Four strictly correlated electrons in a super-Gaussian cloud

In continuous three-dimensional space, four electrons have a density ρ ∝ exp(−r³). Pairs at distance d repel with w = exp(−d/2)/d. V is the least mean repulsion of any plan, a joint distribution of the 4 positions with density ρ.

Bounds on V are rounded outwards (lower ones down, upper ones up), and percentages come from the printed numbers.

A first bound uses only ∫r²ρ ≈ 4·0.9027 ≈ 3.611. As Σ_{i<j} d² = 4Σ|r_i|² − |Σr_i|², the mean d² of the 6 pairs is at most (2/3)·3.611 ≈ 2.407, and since w is falling and convex in d², V is at least 6 times w at that d²: V ≥ 1.78.

Upper bounds. The mean number N(r) within r is 1, 2, … at r = 0.660, 0.885, 1.12. Cut ρ into 1600 thin shells of equal weight, deal them into 400 equally likely configurations, optimize each one's angles and rotate it at random. Placing electrons at N(r) = t, 1 + t, 2 + t, … for 0 < t < 1 gives V ≤ 2.11328, the zigzag t, 2 − t, 2 + t, 4 − t gives 2.06836, and annealing the deal gives 2.06314 (5 s).

Lower bounds. Suppose w ≥ g = u(r) + u(r′) + Σ_{l≤L} K_l(r, r′) P_l(cos θ) at all radii and mutual angles θ, where each kernel K_l is positive semidefinite. Summed over all pairs and self-pairs, its term is a sum of squared multipole moments, which average at least those of ρ (zero for l > 0). So V ≥ 3∫ρu + ½∬ρρK₀ − ½Σ∫ρK_l(r, r). A semidefinite program finds g in 18 radial splines, and interval arithmetic checks it everywhere, lowering it slightly where needed. Gaps to the best plan are relative to its repulsion:
L | unknowns | V ≥ | gap | time | g at r = r′ = 0.88
0 | 171 | 1.51828 | 26% | 5 s | 0.236
1 | 342 | 2.06275 | 0.019% | 6 s | 0.413 + 0.221 cos θ
2 | 513 | no gain | 0.019% | 7 s | 0.413 + 0.221 cos θ
3 | 684 | no gain | 0.019% | 7 s | 0.413 + 0.222 cos θ
Terms of g under 0.0005 in size are left out.

So 2.06275 ≤ V ≤ 2.06314. What follows is uncertified.

The bound's derivative approximates the Kantorovich potential v = δV/δρ; a trap −v would balance the repulsion. The last three columns are averages over the best plan, for an electron at r and for the count within r:
r | N(r) | ρ | v − v(1.4) | outward force | distance to nearest neighbour | count's variance
0.37 | 0.20 | 0.91 | 1.07 | 1.0 | 1.2 | 0.16
0.55 | 0.61 | 0.81 | 0.867 | 1.2 | 1.2 | 0.24
0.66 | 1.00 | 0.72 | 0.736 | 1.2 | 1.2 | 0.12
0.76 | 1.42 | 0.62 | 0.618 | 1.2 | 1.2 | 0.46
0.84 | 1.79 | 0.53 | 0.526 | 1.1 | 1.2 | 0.75
0.93 | 2.21 | 0.43 | 0.427 | 1.1 | 1.2 | 0.89
1 | 2.53 | 0.35 | 0.354 | 1.0 | 1.2 | 0.70
1.1 | 2.94 | 0.25 | 0.255 | 0.96 | 1.2 | 0.44
1.2 | 3.29 | 0.17 | 0.163 | 0.88 | 1.3 | 0.23
1.4 | 3.74 | 0.061 | 0 | 0.75 | 1.6 | 0.19

How closely the rounded series for g follow w at r = r′ = 0.88:
θ | w | L = 1
15° | 3.881 | 0.626
30° | 1.748 | 0.604
45° | 1.060 | 0.569
60° | 0.732 | 0.524
75° | 0.546 | 0.470
90° | 0.431 | 0.413
105° | 0.356 | 0.356
120° | 0.306 | 0.303
150° | 0.251 | 0.222
180° | 0.236 | 0.192

Each program's dual is a relaxed pair distribution. In any plan 4 + 2⟨Σ_{i<j} P_l(cos θ)⟩ is a mean square, but these distributions need to keep it nonnegative only for l ≤ L:
l | L = 1 | plan
1 | 0.1 | 0.1
2 | 0.1 | 0.1
3 | 9 | 9
4 | 4 | 4
5 | 0.6 | 0.6
6 | 6 | 6

Some of the plan's configurations, as radii and angles from the outermost, with their repulsion before rounding:
1.2 at 0°, 1.1 at 110°, 1.1 at 110°, 0.29 at 105°: repulsion 2.01
1.2 at 0°, 0.95 at 108°, 0.94 at 108°, 0.43 at 102°: repulsion 2.08
1.3 at 0°, 0.89 at 106°, 0.84 at 106°, 0.51 at 101°: repulsion 2.10
1.4 at 0°, 0.86 at 105°, 0.73 at 103°, 0.58 at 99°: repulsion 2.09
1.4 at 0°, 0.94 at 107°, 0.63 at 101°, 0.62 at 101°: repulsion 2.10